Weighted cluster bounds for the symmetric periodic Anderson model on the diamond lattice at n = 2

Spin-½ electrons move on an infinite three-dimensional lattice with sites A and B in each cell. Each site i also has a second orbital, labelled i′. Each cell's bonds, with the far end's cell offset in brackets, are A–B, B–A(1,0,0), B–A(0,1,0), B–A(0,0,1). Each site has four bonds.

  H = −Σ_bonds t T_ij + Σ_sites [(U₂/2) q_i′² − v T_ii′],

with T_ij = Σ_σ (c†_iσ c_jσ + h.c.) and q_i = n_i − 1. Here t = 1, U₂ = 4 and v = 1.5. There are n = 2 electrons per site, or 4 per cell, and e is the ground-state energy per site. How well do clusters of 2 to 4 sites, and stars, bound e from below?

Bounds are rounded outwards (lower ones down, upper ones up), and levels are rounded down unless marked “about”. Unless stated otherwise, gaps and percentages come from the printed numbers.

Single bonds. Sharing each site's terms equally among its bonds writes H as a sum of two-site operators h.
  4 per cell: h = −T_12 − 0.375(T_11′ + T_22′) + 0.5(q_1′² + q_2′²). With N = 0 to 8 electrons the lowest levels are 1, 0.25 − 0.125√13 ≥ −0.2007, −1.3873, −1.9237, −2.2413, −1.9237, −1.3873, 0.25 − 0.125√13 ≥ −0.2007 and 1.
The minima add, so e ≥ 4 × (−2.2413)/2 = −4.4826.

Stars. Give each site its own terms and half of each of its bonds. Its neighbours then enter through a single orbital 2, with hopping ½√(Σt²).
  Σt² = 4 × 1², so h = −T_12 − 1.5 T_11′ + 2 q_1′², with lowest levels 2, 1.25 − 0.25√73 ≥ −0.8861, −2.7285, −2.9181, −2.7285, 1.25 − 0.25√73 ≥ −0.8861 and 2 for N = 0 to 6.
So e ≥ 2 × (−2.9181)/2 = −2.9181.

Upper bounds come from trial states. Uncorrelated sites, filled at random so as to minimize just the on-site terms, have energy about −2.1623. A Hartree–Fock state (local spins up to 0.31 per orbital, hardly any net spin) gives e ≤ −2.6426. Separate rods holding 5/8 of the bonds, in matrix-product states of bond dimension 50, give e ≤ −2.5724. A gap is the distance from a lower bound to −2.6426, relative to the energy −2.1623 + 2.6426 = 0.4803 gained over the uncorrelated sites.

Anderson's clusters. Averaging a ground state over the lattice's symmetries keeps its energy and gives equivalent terms equal means. All sites are equivalent. So if a cluster operator h has the same total coefficient, for each type of term, as one cell of H, then 2e = ⟨h⟩, which is at least the lowest level λ of h over all sectors of particle number and Sᶻ. Particle–hole symmetry makes a chemical potential unnecessary. A cluster's means refer to the lowest state of h, or to a mixture if there are several. The table gives the lower bound on e when each total is shared equally, and when the shares are optimized. Sites are named by position, so B100 is site B of cell (1,0,0).
row | sites | shape | bonds | largest sector | equal weights | optimized | gap | seconds
(a) | A000 B000 A001 | path | 2 | 400 | −3.7992 | −3.5602 | 191% | 0.3
(b) | A000 B000 A001 A010 | star | 3 | 4900 | −3.5411 | −3.1478 | 105% | 8
No row reaches the star bound.

Number the sites as listed, from 1. Row (a) has bonds 12 23. In its certificate, h is the sum over rows of the coefficient times the average of the operators.
operators | equal share | mean at equal shares (uncertified) | optimized coefficient, rounded
T_ii′, total −3:
  T_11′, T_33′ | 2/3 | 1.32 | −0.17
  T_22′ | 1/3 | 0.78 | −2.83
q_i′², total 4:
  q_1′², q_3′² | 2/3 | 0.25 | 0.28
  q_2′² | 1/3 | 0.13 | 3.72
The terms that leave no choice add −4(T_12 + T_23)/2.
With 0, 1, 2, … electrons the lowest levels are about 4.00, −1.63, −5.87, −6.73, −6.91, −7.07, −7.120, −7.07, −6.91, −6.73, −5.87, −1.63, 4.00. The proved minimum gives e ≥ −7.1203/2 ≥ −3.5602. Equal weights let ⟨T_11′⟩ exceed ⟨T_22′⟩ by 0.54, and the optimum brings both to about 1.02.

Reweighting (a) gains 0.2390, or 21% of its gap at equal weights. By the unrounded bounds of separate runs, reweighting only T_ii′ gives 68% of that gain and only q_i′² gives 11%.

The gap 0.9176 of (a) splits among the terms of H by the difference of their uncertified means:
term | coefficient per site | mean in the bound | in the best trial state | part of the gap
T_ii′ | −1.5 | 1.0231 | 1.3255 | −0.454
T_ij | −2 | 1.1941 | 0.6368 | 1.115
q_i′² | 2 | 0.1813 | 0.3096 | 0.257

Result: −2.9181 ≤ e ≤ −2.6426, a gap of 57%. The lower bound comes from the stars, as worked above.